Ising model on the centred rectangular lattice, with J₁, J₃, J₄, J₅ and h

The infinite centred rectangular lattice consists of the integer points (x, y) with x + y even, with metric R² = x² + 2y². Each site has a spin σ = ±1, and H = Σ J σᵢσⱼ − Σ h σᵢ, counting each pair once, with couplings labelled by symmetry class.

class | R² | example | pairs per site
1 | 3 | (0,0) to (1,1) | 2
3 | 8 | (0,0) to (0,2) | 1
4 | 11 | (0,0) to (3,1) | 2
5 | 12 | (0,0) to (2,2) | 2

Bound the ground-state energy per site, E₀, for (J₁, J₃, J₄, J₅, h) = (3, 2, 1, 1, 1), (8, 8, 1, 8, 11), (8, 3, −1, 1, 36) and (−5, 3, 3, 1, 8).

With spatial averages M = ⟨σ⟩ and C = ⟨σᵢσⱼ⟩, the energy per site is E = 2J₁C₁ + J₃C₃ + 2J₄C₄ + 2J₅C₅ − hM. An inequality that holds in every state of a small cluster can be averaged over all the cluster's symmetry images. That makes it a linear constraint on these moments in any configuration, periodic or not. Below, a, b, c, … are the values on a cluster's sites, in order, and brackets give the classes of their pairs. Each step adds a constraint that the last optimum violates, and minimizes E again. The steps were picked from a wider search, with the final certificate known.

For (3, 2, 1, 1, 1), E = −M + 6C₁ + 2C₃ + 2C₄ + 2C₅. Term by term, E ≥ −13 at the moments (M, C₁, C₃, C₄, C₅) = (1, −1, −1, −1, −1).
On the pair a (0,0), b (0,2) [in class 3], L₁ = ⟨(1−a)(1−b)⟩ = 1 − 2M + C₃ ≥ 0. It was −2 at the last optimum; now linear programming gives E ≥ −12 at (0, −1, −1, −1, −1).
On the triangle a (1,−1), b (0,0), c (3,1) [ab in class 1; bc in 4; ac in 5], ⟨(a+b+c)²⟩ = 3 + 2C₁ + 2C₄ + 2C₅ ≥ 1, as the sum is odd, so L₂ = 1 + C₁ + C₄ + C₅ ≥ 0. It was −2; now E ≥ −8 at (0, −1, −1, −1, 1).
On (0,0), (1,1), (0,2) [ab, bc in 1; ac in 3], (a+b+c)² ≥ 1 gives L₃ = 1 + 2C₁ + C₃ ≥ 0. It was −2; now E ≥ −5 at (1, −1, 1, −1, 1).
On (0,0), (1,1) [in class 1], L₄ = ⟨(1−a)(1−b)⟩ = 1 − 2M + C₁ ≥ 0. It was −2; now E ≥ −13/3 at (1/3, −1/3, −1/3, −1, 1/3).
The certificate is E + 13/3 = (1/6)L₁ + 2L₂ + (11/6)L₃ + (1/3)L₄, in which no term is negative. From above, a search of periodic cells suggests σ = −1 only where y ≡ 0 mod 3 (3-site cell). Per cell 4 of 6, 2 of 3, 4 of 6 and 4 of 6 pairs are antiparallel, and the moments are (1/3, −1/3, −1/3, −1/3, −1/3), so E₀ = −13/3.
Relative to the ordering energy (a uniformly random configuration’s energy minus this one’s), 13/3, the gap went 200%, 177%, 85%, 15%, 0, and dropping one constraint reopens it to 3.8% (L₁), 85% (L₂), 85% (L₃) or 15% (L₄). The simpler choice of σ = −1 only where x ≡ 0 mod 2 (2-site cell) has moments (0, −1, 1, −1, 1), so the certificate's nonzero term is L₁ = 2, and it lies (1/6)·2 = 1/3 above the lower bound.

For (8, 8, 1, 8, 11), E = −11M + 16C₁ + 8C₃ + 2C₄ + 16C₅. With L₁ to L₄, E ≥ −27 at (1/3, −1/3, −1/3, 1/3, −1).
On (0,0), (2,2) [in class 5], L₅ = ⟨(1−a)(1−b)⟩ = 1 − 2M + C₅ ≥ 0. It was −2/3; now E ≥ −24 at (0, 0, −1, 0, −1).
The certificate is E + 24 = L₁ + 2L₂ + 7L₃ + (9/2)L₅ + (19/2)(1 + C₅). Take σ = −1 only where y ≡ 0, 1 mod 4 (4-site cell). Per cell 4 of 8, 4 of 4, 4 of 8 and 8 of 8 pairs are antiparallel, which matches the optimum, so E₀ = −24.
Relative to the ordering energy, 24, the gap went 13%, 0, and dropping one constraint reopens it to 8.3% (L₂), 58% (L₃) or 13% (L₅). Dropping just L₁ costs nothing. For general couplings the multipliers are J₃ + J₄ − J₁ on L₁, 2J₄ on L₂, J₁ − J₄ on L₃, (2J₁ − 2J₃ − 2J₄ + h)/2 on L₅ and (2J₃ + 4J₅ − 2J₁ − 2J₄ − h)/2 on (1 + C₅). Varying J₄ alone, the proof holds for 0 ≤ J₄ ≤ 11/2.

For (8, 3, −1, 1, 36), E = −36M + 16C₁ + 3C₃ − 2C₄ + 2C₅. With L₁ to L₅, E ≥ −21 at (1/3, −1/3, −1/3, 1, −1/3).
On (0,0), (3,1), (0,2) [ac in 3; ab, bc in 4], (a−b+c)² ≥ 1 gives L₆ = 1 + C₃ − 2C₄ ≥ 0. It was −4/3; now E ≥ −59/3 at (1/3, −1/3, −1/3, 1/3, −1/3).
On a (0,0), b (2,0), c (1,1), d (3,1), e (0,2) [ac, bc, bd, ce in 1; ab, cd in a further class 2, with R² = 4; ae in 3; ad, de in 4; be in 5], ⟨(2a+b+2c−d+2e−3)²⟩ = 23 − 36M + 18C₁ + 8C₃ − 8C₄ + 4C₅ ≥ 1, so L₇ = 11 − 18M + 9C₁ + 4C₃ − 4C₄ + 2C₅ ≥ 0. It was −4/3; now E ≥ −19 at (1/2, 0, 0, 1/2, 0).
On a (0,0), b (2,0), c (−1,1), d (1,1), e (0,2), f (2,2), add these lines, whose means follow the arrows:
  2c − 2(a + e) − 4(b + d + f) → −14M
  3(bd + df) + ad + de → 8C₁
  3bf + ae → 4C₃
  −2(bc + cf) → −4C₄
  af + be → 2C₅
  ab + ef − 2cd → 0, in class 2
Over 2⁶ states the least sum is −8, so L₈ = 4 − 7M + 4C₁ + 2C₃ − 2C₄ + C₅ ≥ 0. It was −1/2; now E ≥ −93/5 at (3/5, 1/5, 1/5, 3/5, 1/5).
The certificate is E + 93/5 = (6/5)L₁ + (64/5)L₄ + (6/5)L₅ + (1/5)L₆ + (4/5)L₈. Take σ = −1 only where 2x + y ≡ 0 mod 5 (5-site cell). Per cell 4 of 10, 2 of 5, 2 of 10 and 4 of 10 pairs are antiparallel, which matches the optimum, so E₀ = −93/5.
Relative to the ordering energy, 93/5, the gap went 13%, 5.7%, 2.2%, 0, and dropping one constraint reopens it to 13% (L₁), 85% (L₄), 13% (L₅), 0.61% (L₆) or 2.2% (L₈). As C₄ = 3/5 + (3/10)L₁ − (4/5)L₄ − (1/5)L₅ − (7/10)L₆ + (1/5)L₈, any configuration within ε of E₀ has 3/5 − (7/2)ε ≤ C₄ ≤ 3/5 + (1/4)ε.

For (−5, 3, 3, 1, 8), E = −8M − 10C₁ + 3C₃ + 6C₄ + 2C₅. With L₁ to L₈, E ≥ −21 at (0, 1, −1, −1, −1).
On a (0,0), b (2,0), c (−3,1), d (−1,1), e (1,1), f (3,1), g (5,1), k (0,2), l (2,2), add:
  −(d + f) − 2(a + b + c + g + k + l) → −14M
  −2(ad + bf + dk + fl) − 3(ae + be + ek + el) → −20C₁
  2(ak + bl) → 4C₃
  2(ac + bg + ck + gl) + af + bd + dl + fk → 12C₄
  al + bk → 2C₅
  ab + de + ef + kl − 2(cd + fg) → 0, in class 2
Over 2⁹ states the least sum is −16, so L₉ = 8 − 7M − 10C₁ + 2C₃ + 6C₄ + C₅ ≥ 0. It was −11; now E ≥ −10 at (0, 1/2, −1, 0, −1).
On a (0,−2), b (−1,−1), c (1,−1), d (3,−1), e (−2,0), f (0,0), g (2,0), k (−1,1), l (1,1), m (3,1), o (−2,2), p (0,2), r (2,2), s (1,3), add:
  −(a + b + f + l + r + s) − 2(c + d + o + p) − 3(e + m) → −20M
  −(ab + ac + cg + dg + ek + gm + ko + kp + ps + rs) − 2(bf + fk + gl + lr) − 3(cf + lp) − 4fl → −28C₁
  2(af + cl + fp + ls) + bk + dm + eo + gr → 12C₃
  2(ce + df + el + fm + lo + mp) + ad + os → 14C₄
  ae + bl + ck + cm + ep + fr + gp + ms → 8C₅
  bc + pr − (ef + lm) → 0, in class 2
  bo + dr − (ak + gs) → 0, in a further class 7, with R² = 19
Over 2¹⁴ states the least sum is −22, so L₁₀ = 11 − 10M − 14C₁ + 6C₃ + 7C₄ + 4C₅ ≥ 0. It was −6; now E ≥ −1823/209 at (89/209, −7/209, −31/209, −9/11, −31/209).
On (0,0), (3,1) [in class 4], L₁₁ = ⟨(1−a)(1−b)⟩ = 1 − 2M + C₄ ≥ 0. It was −140/209; now E ≥ −621/73 at (13/73, 21/73, 23/73, −47/73, −47/73).
On a (0,−2), b (2,−2), c (−1,−1), d (1,−1), e (3,−1), f (−2,0), g (0,0), k (2,0), l (4,0), m (−1,1), o (1,1), p (3,1), r (0,2), s (2,2), add:
  −2(a + b + d + o + r + s) − 3(c + e + m + p) − 4(f + g + k + l) → −40M
  −(ac + be + mr + ps) − 2(ad + bd + cf + el + fm + lp + or + os) − 4(cg + dg + dk + ek + gm + go + ko + kp) → −52C₁
  3(cm + ep) + 2(ag + bk + do + gr + ks) → 16C₃
  4(ck + eg + gp + km) + 2(ae + bc + df + dl + fo + lo + ms + pr) → 32C₄
  2(af + bl + co + dm + dp + eo + fr + ls) → 16C₅
  ab + rs − 2gk → 0, in class 2
  ao + bo + dr + ds − (am + bp + cr + es) → 0, in class 7
Over 2¹⁴ states the least sum is −44, so L₁₂ = 11 − 10M − 13C₁ + 4C₃ + 8C₄ + 4C₅ ≥ 0. It was −72/73; now E ≥ −59/7 at (3/7, 3/7, 1/7, −1/7, −1/7).
The certificate is E + 59/7 = (4/63)L₅ + (32/63)L₉ + (5/18)L₁₀ + (47/126)L₁₁ + (5/63)L₁₂. Take σ = −1 only where 5x − y ≡ 0, 2, 6, 24 mod 28 (14-site cell). Per cell 8 of 28, 6 of 14, 16 of 28 and 16 of 28 pairs are antiparallel, which matches the optimum, so E₀ = −59/7.
Relative to the ordering energy, 59/7, the gap went 149%, 19%, 3.5%, 0.93%, 0, and dropping one constraint reopens it to 0.85% (L₅), 16% (L₉), 3.3% (L₁₀), 1.6% (L₁₁) or 0.93% (L₁₂). The simpler choice of σ = −1 only where x − y ≡ 0 mod 3 (3-site cell) has moments (1/3, 1/3, −1/3, −1/3, 1/3), so the certificate's nonzero terms are L₅ = 2/3 and L₁₂ = 2/3, and it lies (4/63)·(2/3) + (5/63)·(2/3) = 2/21 above the lower bound.

The searches whose results were kept took 3 s.